Closed walks for free fermions on a graph of nine sites and 16 bonds

Each site has one fermion mode, and the number of particles is free. Enclose the lowest eigenvalue E₀ of
  (a) H = (−2c₁†c₂ + c₁†c₃ + c₁†c₄ + c₂†c₄ − 2c₂†c₅ + c₃†c₄ − 2c₃†c₆ − 2c₃†c₇ + c₄†c₅ − 2c₄†c₇ + c₄†c₈ + c₅†c₈ − 2c₆†c₇ − 2c₇†c₈ − 2c₇†c₉ − 2c₈†c₉ + h.c.) − c₁†c₁ + c₂†c₂ − c₃†c₃ + c₄†c₄ − c₅†c₅ + c₆†c₆ + c₇†c₇ − c₈†c₈ + c₉†c₉
  (b) H = (−c₁†c₂ − c₁†c₃ − c₁†c₄ − c₂†c₄ − c₂†c₅ − c₃†c₄ − c₃†c₆ − c₃†c₇ − c₄†c₅ − c₄†c₇ − c₄†c₈ − c₅†c₈ − c₆†c₇ − c₇†c₈ − c₇†c₉ − c₈†c₉ + h.c.) + 2c₁†c₁ + 2c₅†c₅ + c₆†c₆ + 2c₇†c₇ + c₉†c₉

Bounds, including intermediate ones, are rounded outwards (lower ones down, upper ones up). Percentages come from the rounded numbers as printed.

(a) Let T be the one-particle matrix. Filling its negative levels gives E₀ = (tr T − S)/2, with S = tr |T|. S is bounded through the traces of powers of T, which are sums over closed walks. Here tr T = 1. Applied to each site's unit vector, T, T² and T³ give
  site 1 (and 5, in another order): (−1, −2, 1, 1, 0, 0, 0, 0, 0), (7, 1, −1, −1, 5, −2, −4, 1, 0), (−11, −24, 19, 20, −7, 8, 2, 11, 6)
  site 2: (−2, 1, 0, 1, −2, 0, 0, 0, 0), (1, 10, −1, −2, 1, 0, −2, −1, 0), (−24, 4, 4, 12, −24, 6, 6, 4, 6)
  site 3 (and 8): (1, 0, −1, 1, 0, −2, −2, 0, 0), (−1, −1, 11, 5, 1, 4, 2, 5, 4), (19, 4, −19, 16, 11, −22, −56, −11, −10)
  site 4: (1, 1, 1, 1, 1, 0, −2, 1, 0), (−1, −2, 5, 10, −1, 2, −8, 5, 2), (20, 12, 16, 32, 20, 8, −56, 16, 8)
  site 6 (and 9): (0, 0, −2, 0, 0, 1, −2, 0, 0), (−2, 0, 4, 2, 0, 9, 0, 4, 4), (8, 6, −22, 8, 6, 1, −46, −10, −4)
  site 7: (0, 0, −2, −2, 0, −2, 1, −2, −2), (−4, −2, 2, −8, −4, 0, 21, 2, 0), (2, 6, −56, −56, 2, −46, 29, −56, −46)
Their squared norms add up to tr T² = 2·7 + 10 + 2·11 + 10 + 2·9 + 21 = 95, tr T⁴ = 2·98 + 112 + 2·210 + 228 + 2·137 + 549 = 1779 and tr T⁶ = 2·1732 + 1452 + 2·4956 + 5744 + 2·2917 + 14525 = 40931. By Hölder's inequality, √((tr T²)³/tr T⁴) ≤ S ≤ √(n tr T²) for n sites. That is √(95³/1779) ≤ S ≤ √(9·95), or 21.9531 ≤ S ≤ 29.2404.

By the rows' sums of absolute values, every level has a size x between 0 and 11. Sum over the levels a polynomial that is nonnegative there, and whose only odd power is x:
  (x − 3)²(11 − x)(x + 17) = −x⁴ + 214x² − 1176x + 1683, so S ≤ (−1779 + 214·95 + 1683·9)/1176 = 2407/84 ≤ 28.6548
  (x² − 7x + 10)²(x² + 14x + 59) = x⁶ − 68x⁴ + 2211x² − 6860x + 5900, so S ≤ (40931 − 68·1779 + 2211·95 + 5900·9)/6860 ≤ 26.6916
Finally, E₀ = (1 − S)/2.

Hence −12.8458 ≤ E₀ ≤ −10.4765, a gap of 22% of the upper bound's depth below the spectrum's mean (at 1/2). Numerically (uncertified) E₀ ≈ −12.2851, so the upper bound has 76% of the slack.

(b) Here tr T = 8. Applied to each site's unit vector, T, T² and T³ give
  site 1 (and 5): (2, −1, −1, −1, 0, 0, 0, 0, 0), (7, −1, −1, 0, 2, 1, 2, 1, 0), (16, −9, −10, −10, 4, 0, 3, −4, −3)
  site 2: (−1, 0, 0, −1, −1, 0, 0, 0, 0), (−1, 3, 2, 2, −1, 0, 1, 2, 0), (−9, 0, −2, −6, −9, −3, −4, −2, −3)
  site 3 (and 8): (−1, 0, 0, −1, 0, −1, −1, 0, 0), (−1, 2, 4, 2, 1, 0, 0, 2, 1), (−10, −2, −1, −8, −4, −4, −9, −4, −1)
  site 4: (−1, −1, −1, 0, −1, 0, −1, −1, 0), (0, 2, 2, 6, 0, 2, 0, 2, 2), (−10, −6, −8, −6, −10, 0, −14, −8, 0)
  site 6 (and 9): (0, 0, −1, 0, 0, 1, −1, 0, 0), (1, 0, 0, 2, 0, 3, −2, 1, 1), (0, −3, −4, 0, −3, 5, −11, −1, 2)
  site 7: (0, 0, −1, −1, 0, −1, 2, −1, −1), (2, 1, 0, 0, 2, −2, 9, 0, −2), (3, −4, −9, −14, 3, −11, 22, −9, −11)
So tr T² = 2·7 + 3 + 2·4 + 6 + 2·3 + 9 = 46, tr T⁴ = 2·61 + 24 + 2·31 + 56 + 2·20 + 98 = 402 and tr T⁶ = 2·587 + 240 + 2·299 + 596 + 2·185 + 1118 = 4096. By Hölder's inequality, √(46³/402) ≤ S ≤ √(9·46), or 15.5605 ≤ S ≤ 20.3470.

Now x ≤ 7:
  (x − 2)²(7 − x)(x + 11) = −x⁴ + 89x² − 324x + 308, so S ≤ (−402 + 89·46 + 308·9)/324 = 1616/81 ≤ 19.9507
  (x² − 5x + 5)²(x² + 10x + 30) = x⁶ − 35x⁴ + 575x² − 1250x + 750, so S ≤ (4096 − 35·402 + 575·46 + 750·9)/1250 = 18.5808
  x(x − 3)²(7 − x)(13x² + 169x + 600) = −13x⁶ + 934x⁴ − 19953x² + 37800x, so S ≥ (13·4096 − 934·402 + 19953·46)/37800 ≥ 15.7570
Finally, E₀ = (8 − S)/2.

Hence −5.2904 ≤ E₀ ≤ −3.8785, a gap of 18% of the upper bound's depth below the spectrum's mean (at 4). Numerically E₀ ≈ −5.1097, so the upper bound has 87% of the slack.